Particular solutions in a convex pentagon

The vertices are A(0, 0), B(5, 0), C(9, 7), D(8, 8) and E(1, 7), anticlockwise. Enclose the lowest eigenvalues of the continuum −∇² with hard walls.

Bounds are rounded outwards (lower ones down, upper ones up), and the relative error ε is rounded up.

In polar coordinates about a corner, with θ = 0 on the next side and continuous across the polygon, write [ν] = J_ν(0.655r) sin νθ. If ν is a multiple of 180°/angle, this vanishes on both adjacent sides. The sum u of the terms below solves −∇²u = 0.655²u exactly, and is fitted to be small on the walls. Every fit starts from an accurate finite-element estimate of the level.

corner | angle | terms | r, θ at (4, 4) | value there
A | 81.87° | −1.57[2.199] + 1.7[4.397] | 5.657, 45.0° | −0.789
B | 119.74° | 2.17[1.503] − 0.91[3.006] − 0.36[4.510] | 4.123, 43.8° | 0.855
C | 105.26° | 1.3[1.710] + 3.49[3.420] | 5.831, 76.0° | −0.895
D | 126.87° | 0.74[1.419] + 1.37[2.838] + 0.33[4.256] | 5.657, 36.9° | 0.747
E | 106.26° | 2.14[1.694] + 2.26[3.388] | 4.243, 53.1° | 1.086

side | u at its midpoint, corner by corner | proved bound on its size along the side
AB | −0.6040 − 0.2993 + 0.9055 = 0.0022 | 0.013
BC | 0.4285 + 0.1695 − 0.5879 = 0.0101 | 0.014
CD | 0.4302 − 0.1830 − 0.2516 = −0.0044 | 0.0078
DE | −0.5197 − 0.6373 + 1.1571 = 0.0001 | 0.0078
EA | 0.8461 − 1.0128 + 0.1714 = 0.0047 | 0.0095

On the disc of radius 2.85 about (4, 4), the angular mean of u is 1.004 J₀(0.655r), whose square integrates to 1.004²π×2.85²(J₀² + J₁²), with J₀ = 0.301 and J₁ = 0.582 at the rim. So ‖u‖ ≥ 3.32. Then ε = (wall maximum)√area/‖u‖ ≤ 0.014√49.5/3.32 ≤ 0.030, and Moler–Payne puts a level between 0.655²/(1 ± ε), in [0.416, 0.443]. It is λ₁, since finite elements prove λ₂ ≥ 0.884. Longer sums, with the wavenumber refitted, give:

terms | relative error ε | lower | upper | time
16 | 0.0077 | 0.4260 | 0.4327 | 0.1 s
24 | 0.0018 | 0.4286 | 0.4302 | 0.2 s
32 | 0.00016 | 0.42930 | 0.42945 | 0.2 s
40 | 5.6×10⁻⁶ | 0.4293740 | 0.4293790 | 0.3 s
48 | 4.5×10⁻⁷ | 0.42937630 | 0.42937670 | 0.3 s

With one corner left out and all 32 terms placed at the others, ε is 0.014 without B (ν = 1.503), 0.0054 without E (ν = 1.694), 0.0026 without D (ν = 1.419), 0.00077 without C (ν = 1.710) and 0.00058 without A (ν = 2.199).

Higher levels are enclosed in the same way, and numbered by finite-element bounds on their neighbours.

level | the one before ≤ | the next ≥ | ε, 48 terms | enclosure
2 | 0.430 | 1.19 | 2.7×10⁻⁶ | 0.8907880 to 0.8907930
3 | 0.891 | 1.48 | 3.2×10⁻⁶ | 1.2123276 to 1.2123355
4 | 1.22 | 1.93 | 1.2×10⁻⁵ | 1.503044 to 1.503082